Weighted Anderson clusters for a spin-(½, 5/2, ½, 2) Heisenberg strip with four sites, one triangle and one pentagon per cell

Each cell n ∈ ℤ has spins aₙ, bₙ, cₙ and dₙ of lengths ½, 5/2, ½ and 2 (ħ = 1), and

H = Σₙ [aₙ·bₙ + aₙ·cₙ + aₙ·dₙ + dₙ·aₙ₊₁ + bₙ·cₙ + bₙ·bₙ₊₁].

Bound the ground-state energy per cell, e, by sharing each coupling among its copies in a finite cluster, equally and then optimally.

Gaps come from the printed, rounded bounds.

If the translates of K add up to H, then e is at least K's lowest level. All bounds are verified and rounded outwards. On the consecutive sites a₁, b₁, c₁, d₁, a₂, b₂ (written a₁…b₂), equal shares give

K = (1/2) (a₁·b₁ + a₂·b₂) + a₁·c₁ + a₁·d₁ + d₁·a₂ + b₁·c₁ + b₁·b₂.

The lowest sectors of K begin at −12.939 for total spin ½ (16 multiplets), −13.274 for 3/2 (30), −12.074 for 5/2 (37) and −9.955 for 7/2 (35). So e ≥ −13.274.

The lowest multiplet has ⟨a₁·b₁⟩ = 0.11 and ⟨a₂·b₂⟩ = −0.85. To first order, moving part of a positive coupling to a copy with a higher mean raises the level. Optimizing and rounding gives

K = 0.7 a₁·b₁ + 0.3 a₂·b₂ + a₁·c₁ + a₁·d₁ + d₁·a₂ + b₁·c₁ + b₁·b₂.

The lowest sectors of K begin at −13.164 for total spin ½, −13.1792 for 3/2, −12.104 for 5/2 and −10.015 for 7/2. So e ≥ −13.180.

Matrix-product states of bond dimension χ give e ≤ −10.617 (χ = 2), −11.035 (χ = 4), −11.214 (χ = 8), −11.248 (χ = 16), −11.257 (χ = 32) and −11.259 (χ = 48). For 4 of the 8 clusters tried, picked by their results, the table has the lower bound with equal shares, that level's total spin, and the bound with optimized shares. A gap is the distance to −11.259 as a fraction of |e| ≈ 11.259.

cluster | spins | states | equal shares | total spin | gap | optimized | gap | time
a₁…b₂ | 6 | 1440 | −13.274 | 3/2 | 18% | −13.180 | 17% | 0.04 s
d₁…b₃ | 7 | 7200 | −13.051 | 7/2 | 16% | −12.813 | 14% | 0.1 s
a₁…d₂ | 8 | 14400 | −12.800 | 3 | 14% | −12.708 | 13% | 0.3 s
c₁…c₃ | 9 | 28800 | −12.800 | degenerate | 14% | −12.708 | 13% | 1 s

So −12.708 ≤ e ≤ −11.259. The lower bound comes from the row a₁…d₂, by a separate certificate that is not printed.

On a₁…d₂, the rounded shares below, listed from left to right, prove e ≥ −12.715. This cluster's −12.708 in the table above uses the shares before rounding. At the optimum, some state of the lowest level gives all copies of a term one mean. The means are uncertified.

term | copies' means at equal shares | new shares | common mean at the optimum | trial state
aₙ·bₙ | −0.54, −0.25 | 0.4, 0.6 | −0.520 | −0.512
aₙ·cₙ | 0.10, 0.04 | 0.43, 0.57 | 0.099 | 0.050
aₙ·dₙ | −1.38, −1.01 | 0.19, 0.81 | −1.169 | −1.148
dₙ·aₙ₊₁ | −1.34 | 1 | −1.228 | −1.149
bₙ·cₙ | −1.65, −1.66 | 0.55, 0.45 | −1.639 | −1.544
bₙ·bₙ₊₁ | −8.29 | 1 | −8.252 | −6.956

With coupling J on bₙ·bₙ₊₁, the cluster a₁…b₂ has these rounded best shares. The upper bounds use χ ≤ 16.

J | equal-share bound | shares of aₙ·bₙ | e ≥ | e ≤
0.25 | −7.077 | 0.6, 0.4 | −7.018 | −6.162
0.5 | −9.131 | 0.65, 0.35 | −9.055 | −7.815
1.5 | −17.459 | 0.7, 0.3 | −17.358 | −14.744
2 | −21.681 | 0.75, 0.25 | −21.580 | −18.268